Local energies of the spin-(½, 3/2) XXZ two-leg ladder

Each cell n ∈ ℤ has spins aₙ and bₙ of lengths ½ and 3/2 (ħ = 1), and

H = Σₙ [aˣₙaˣₙ₊₁ + aʸₙaʸₙ₊₁ + bˣₙbˣₙ₊₁ + bʸₙbʸₙ₊₁ − 0.5 (aᶻₙaᶻₙ₊₁ + bᶻₙbᶻₙ₊₁) + 0.5 (aˣₙbˣₙ + aʸₙbʸₙ) − 0.25 aᶻₙbᶻₙ].

Bound the ground-state energy per cell, e, by Barta's inequality with Jastrow functions.

Bounds are rounded outwards (lower ones down, upper ones and ⟨H⟩ up). Gaps come from the printed bounds.

Turning a₁, b₂, a₃, b₄, … by π about z leaves no positive off-diagonal element. The ground state is then nonnegative, so for any ψ > 0, e is an average of the local energy Hψ/ψ per cell over configurations, and at least its minimum. For spins of length s and z component m, put ψ = φ Π √binomial(2s, s + m). A step from m to m ± 1 then contributes s ∓ m in place of a square root. A pattern lists the sites in the order a₁, b₁, a₂, … and repeats. Single and double arrows are m = ±½ and ±3/2.

For φ = 1 the local energy is −1.4375 on ↑⇑, −2.5625 on ↑↑, −2.6875 on ↑↓, −1.8125 on ↑⇓, −3.875 on ↑⇑↑⇓, −3.9375 on ↑⇑↓⇓ and −4.3125 on ↑⇓↓⇑, and a search of all patterns finds nothing lower than −4.3125.

For φ = Πₙ u^((bᶻₙ)²), lowering aᶻₙ and raising aᶻₙ₊₁ multiplies φ by 1; lowering bᶻₙ and raising bᶻₙ₊₁, by u^(−2bᶻₙ + 2bᶻₙ₊₁ + 2); lowering aᶻₙ and raising bᶻₙ, by u^(2bᶻₙ + 1) (with the values before the move).

pattern | local energy | at u = 16/15
↑⇑ | −1.4375 | −1.4375
↑↑ | −0.3125 − 2.25u² | −2.8725
↑↓ | −0.6875 − 2u² | −2.9631
↑⇓ | −1.0625 − 0.75u⁻² | −1.7217
↑↑↓↓ | −2.3125 − 0.25u² − 0.5u⁴ | −3.2442
↑↓↓↑ | −2.6875 − 0.5u⁴ | −3.3348
↑⇓↓⇑ | 0.9375 − 4.5u⁻⁴ − 0.75u⁻² | −3.1978

Each piece of the local energy depends on at most three consecutive spins, so a configuration is a path through overlapping words, and the lowest is a cycle. The table shows a few, including the lowest from a search of them all, the pattern ↑↓↓↑, so e ≥ −3.3348.

A matrix-product state of bond dimension 32 gives e ≤ −2.942. Each row below optimizes one factor for every product of z components of its type and of even degree. Distances count places in the order above. The factors printed above were simplified, so a row of the same type can do better. A gap is the distance to −2.942 as a fraction of |e| ≈ 2.942.

products | factors | e ≥ | gap | some lowest patterns | ⟨H⟩ in ψ | time
one site | 1 | −3.316 | 13% | ↑↓↓↑, ↑⇓↓⇑ | −2.858 | 0.01 s
pairs, distance ≤ 1 | 3 | −3.234 | 9.9% | ↑↑↓↓, ↑↓↓↑, ↑⇓↓⇑ | −2.852 | 0.02 s
pairs, distance ≤ 2 | 5 | −3.059 | 4.0% | ↑⇑↑⇓↓↓, ↑↓↑↓↓↑↓↑, ↑⇑↑⇓↓↑↓⇑↑⇓↓↓ | −2.898 | 0.08 s
pairs, distance ≤ 3 | 7 | −3.047 | 3.6% | ↑↑↑↓↓↓↓↑, ↑↓↑↓↓↑↓↑, ↑⇑↑↓↓⇓↑⇑↓↑↓⇓ | −2.901 | 0.3 s
degree ≤ 4, distance ≤ 2 | 13 | −3.056 | 3.9% | ↑↑↓↓, ↑⇑↑↓↓⇓, ↑↑↓↓↓↑ | −2.899 | 0.4 s
degree ≤ 4, distance ≤ 3 | 25 | −3.045 | 3.5% | ↑↑↓↓, ↑↓↓↑, ↑⇑↓↑↓⇓ | −2.900 | 2 s

So local energies and that state give −3.045 ≤ e ≤ −2.942. The lower bound comes from the optimized factors of the row “degree ≤ 4, distance ≤ 3”, by a separate certificate that is not printed. For comparison, locally translation-invariant density matrices on six spins give e ≥ −3.023 (0.4 s), a gap of 0.081, which is 1.3 times narrower than the 0.103 of local energies. Altogether, with those density matrices, −3.023 ≤ e ≤ −2.942.